Free energy of the monomer–dimer model on the square lattice

Each edge of the infinite square lattice is empty (0) or carries a bond (1). A vertex has Boltzmann weight 1 with no bond; 4 with one bond; and is otherwise forbidden. Bound κ = lim Z^(1/N), where Z sums these weights on a rectangle of N vertices, with the outgoing edges free. The free energy per vertex is −kT ln κ.

Bounds are rounded outwards (lower ones down, upper ones up), and the gaps between them come from the printed numbers.

Let λₙ and μₙ be the growth factors of Z per row on an open strip and on a cylinder, with rows of n vertices. Building Z column by column instead uses a matrix S that is symmetric, because the weights are mirror symmetric. Rayleigh's principle for S, with half of a strip as trial vector, gives κ^(n−m) ≥ λₙ/λₘ for even m < n, and tr Sⁿ gives κⁿ ≤ μₙ for even n (Calkin–Wilf).

Each growth factor is the top eigenvalue of a transfer matrix T, in which a row stands for the n edges that lead to the next. Rows equivalent under spatial symmetry form one class. Entry (i, j) sums the weights of all rows of class j that can follow one of class i. Rows that are forbidden, or that nothing can follow, are left out.

With no vertices a row is one free edge, so λ₀ = 2.
Strip of 1, on 0, 1: T = [9 4; 4 0], so λ₁ = (9 + √145)/2 ≈ 10.521.
Strip of 2, on 00, 01, 11: T = [41 40 16; 20 16 0; 16 0 0] has the characteristic factor x³ − 57x² − 400x + 4096, so λ₂ ≈ 62.361.
Cylinder of 2, joined both ways round, on 00, 01, 11: T = [33 8 16; 4 16 0; 16 0 0] has the characteristic factor x³ − 49x² + 240x + 4096, so μ₂ ≈ 40.605.
Strip of 3, on 000, 001, 010, 011, 101, 111: T = [185 168 100 160 16 64; 84 16 80 64 0 0; 100 160 0 0 64 0; 80 64 0 0 0 0; 16 0 64 0 0 0; 64 0 0 0 0 0] maps (17, 7, 8, 5, 2, 3) to (6145, 2500, 2948, 1808, 784, 1088), so 2500/7 ≤ λ₃ ≤ 784/2. Numerically, λ₃ ≈ 361.84.
Cylinder of 3, on 000, 001, 011, 111: T = [49 204 48 64; 68 32 64 0; 16 64 0 0; 64 0 0 0] maps (15, 8, 4, 5) to (2879, 1532, 752, 960), so 752/4 ≤ μ₃ ≤ 960/5. Numerically, μ₃ ≈ 191.39.
Strip of 4, on 0000, 0001, 0010, 0011, 0101, 0110, 0111, 1001, 1011, 1111: T = [841 808 840 672 160 400 640 272 128 256; 404 272 416 64 64 320 256 0 0 0; 420 416 400 320 320 0 0 64 256 0; 336 64 320 256 0 0 0 0 0 0; 80 64 320 0 256 0 0 0 0 0; 400 640 0 0 0 0 0 256 0 0; 320 256 0 0 0 0 0 0 0 0; 272 0 128 0 0 256 0 0 0 0; 64 0 256 0 0 0 0 0 0 0; 256 0 0 0 0 0 0 0 0 0] maps (59, 25, 26, 16, 8, 20, 12, 12, 5, 7) to (125067, 52460, 55308, 33840, 16688, 42672, 25280, 24496, 10432, 15104), so 24496/12 ≤ λ₄ ≤ 15104/7. Numerically, λ₄ ≈ 2115.6.
Cylinder of 4, on 0000, 0001, 0011, 0101, 0111, 1111: T = [577 528 1088 32 256 256; 132 560 128 64 256 0; 272 128 256 0 0 0; 16 128 0 256 0 0; 64 256 0 0 0 0; 256 0 0 0 0 0] maps (244, 80, 81, 15, 30, 52) to (292628, 96016, 97344, 17984, 36096, 62464), so 17984/15 ≤ μ₄ ≤ 36096/30. Numerically, μ₄ ≈ 1200.2.

Each eigenvalue lies between a Rayleigh quotient and the largest ratio (Tv)ᵢ/vᵢ of a positive vector (Collatz–Wielandt), and what follows uses those enclosures unrounded, or the exact values. The table skips some odd n, takes the best m, and gives the least gap so far in ln κ over the estimated entropy, Δ ≈ 0.511 per vertex.
n | m | κ ≥ | κ ≤ | gap/Δ | time
1 | 0 | 5.2603 | – | – | <0.01 s
2 | 0 | 5.5839 | 6.3723 | 26% | <0.01 s
3 | 2 | 5.8023 | – | 18% | <0.01 s
4 | 2 | 5.8245 | 5.8860 | 2.1% | <0.01 s
5 | 4 | 5.8393 | – | 1.6% | <0.01 s
6 | 4 | 5.8410 | 5.8483 | 0.24% | <0.01 s
8 | 6 | 5.8423 | 5.8436 | 0.044% | <0.01 s
10 | 8 | 5.84250 | 5.84275 | 0.0084% | 0.01 s
12 | 10 | 5.842516 | 5.842573 | 0.0019% | 0.03 s
14 | 12 | 5.842517 | 5.842532 | 0.00050% | 0.1 s
16 | 14 | 5.8425175 | 5.8425213 | 0.00013% | 0.5 s

Parity matters here: λ₂/λ₁ = 5.927 exceeds κ and μ₃^(1/3) = 5.763 is below κ. The trial vector may also weight the states 0, 1 along each side of the strip: (2, 1) lifts √(λ₂/λ₀) from 5.5839 to 5.8041, and (2, 1) lifts √(λ₄/λ₂) from 5.8245 to 5.8394.

Altogether 1.76516178 ≤ ln κ ≤ 1.76516244. With all weights raised to the powers 1 ∓ 0.002, μ₁₆ gives κ ≤ 5.8278879 and κ ≤ 5.8571959. As ln κ is convex in that power, chords to κ ≥ 5.8425175 bound its slope, the mean log weight per vertex: 1.2535 ≤ ⟨ln w⟩ ≤ 1.2546. So the entropy has 0.5105 ≤ ln κ − ⟨ln w⟩ ≤ 0.5117.